Quantum free energy of three quartic wells in a row at T = 1

With ħ and Boltzmann's constant 1, H = (p_x² + p_y² + p_z²)/2 + V on the whole of space, and V = −(1/2)x² − xy − (1/2)y² − yz − (1/2)z² + (1/2)x⁴ + (1/2)y⁴ + (1/2)z⁴. Bound F = −T ln Z, where Z = tr e^(−H/T).

Bounds are rounded outwards (lower ones down, upper ones up), and the gaps between them come from the printed numbers, unless stated otherwise.

Take a Gaussian state centred at 0 with covariances [3/5, 1/5, 1/10; 1/5, 3/5, 1/5; 1/10, 1/5, 3/5] in position and [7/6, −1/18, 0; −1/18, 7/6, −1/18; 0, −1/18, 7/6] in momentum. By Wick, ⟨x⁴⟩ = 27/25, ⟨y⁴⟩ = 27/25, ⟨z⁴⟩ = 27/25, ⟨x²⟩ = 3/5, ⟨xy⟩ = 1/5, ⟨y²⟩ = 3/5, ⟨yz⟩ = 1/5 and ⟨z²⟩ = 3/5, so ⟨H⟩ = 7/4 + 27/50 + 27/50 + 27/50 − 3/10 − 1/5 − 3/10 − 1/5 − 3/10 = 207/100. The covariances' product has eigenvalues (n + ½)² = 0.4512, 7/12, 1.0210, and those Bose occupations give the entropy S = Σ[(n + 1)ln(n + 1) − n ln n] ≈ 2.10176. Any state has ⟨H⟩ − TS ≥ F (Gibbs–Bogoliubov), so F ≤ −0.0317.

Oscillator states |n,m,l⟩ of frequencies 3/2, 3/2 and 3/2 have ⟨H⟩ = (1/3)n² + (1/3)m² + (1/3)l² + (3/4)n + (3/4)m + (3/4)l + 9/8, whose lowest values are 1.125, 2.208, 2.208, 2.208, 3.292, 3.292, 3.292. By Peierls's inequality their Boltzmann factors sum to at most Z, so all those with n, m, l ≤ 9 together give F ≤ 0.1097.

From below, V = (3/4)x² − xy + y² − yz + (3/4)z² − 43/16 + P with P = (1/2)(x² − 5/4)² + (1/2)(y² − 3/2)² + (1/2)(z² − 5/4)² ≥ 0. Dropping P lowers every level, and leaves a harmonic well with floor −43/16, Hessian [3/2, −1, 0; −1, 2, −1; 0, −1, 3/2] and ω² = (7 − √33)/4, 3/2, (7 + √33)/4. The floor plus Σ T ln(2 sinh(ω/2T)), about −2.6875 − 0.5664 + 0.2645 + 0.7088, gives F ≥ −2.2806.

Another split, picked for its gap in a larger basis, is V = (3/2)x² − xy + (11/6)y² − yz + (3/2)z² − 121/18 + P with P = (1/2)(x² − 2)² + (1/2)(y² − 7/3)² + (1/2)(z² − 2)². Now keep P, and let Π project on the harmonic well's states of few quanta. The levels of ΠHΠ bound F from above. Replacing P by the smaller PΠ(ΠPΠ)⁻¹ΠP (Bazley–Fox) bounds it from below, and changes only finitely many harmonic levels, so the rest sum exactly. Gaps are relative to the estimated mean energy above V's minimum, Δ ≈ 3.98.
quanta | states | F ≥ | F ≤ | gap/Δ | time
1 | 4 | −2.929 | 0.400 | 84% | 0.01 s
2 | 10 | −1.937 | −0.016 | 48% | 0.02 s
3 | 20 | −1.150 | −0.217 | 23% | 0.03 s
4 | 35 | −0.717 | −0.302 | 10% | 0.04 s
6 | 84 | −0.454 | −0.369 | 2.1% | 0.2 s
8 | 165 | −0.408 | −0.392 | 0.40% | 0.5 s
11 | 364 | −0.3998 | −0.3981 | 0.043% | 2 s
14 | 680 | −0.39910 | −0.39892 | 0.0045% | 5 s
With 84 states the first levels lie in [0.745, 0.751], [1.12, 1.17], [1.95, 1.98], [2.02, 2.07], [2.45, 2.49], [2.69, 2.73], [2.95, 3.20]. With the first split, 84 states would leave an unrounded gap of 13% of Δ. That split's harmonic bound beats the first row's lower bound.

These are the bounds on F over a range of temperatures, with each simple method's parameters chosen anew.
T | harmonic: F ≥ | 680 states | Gaussian: F ≤ | Peierls: F ≤
2 | −5.993 | [−3.435, −3.425] | −2.866 | −2.842
1 | −2.281 | [−0.400, −0.398] | −0.031 | 0.110
1/2 | −1.103 | [0.482, 0.483] | 0.738 | 0.921
1/4 | −0.776 | [0.697, 0.698] | 0.888 | 1.051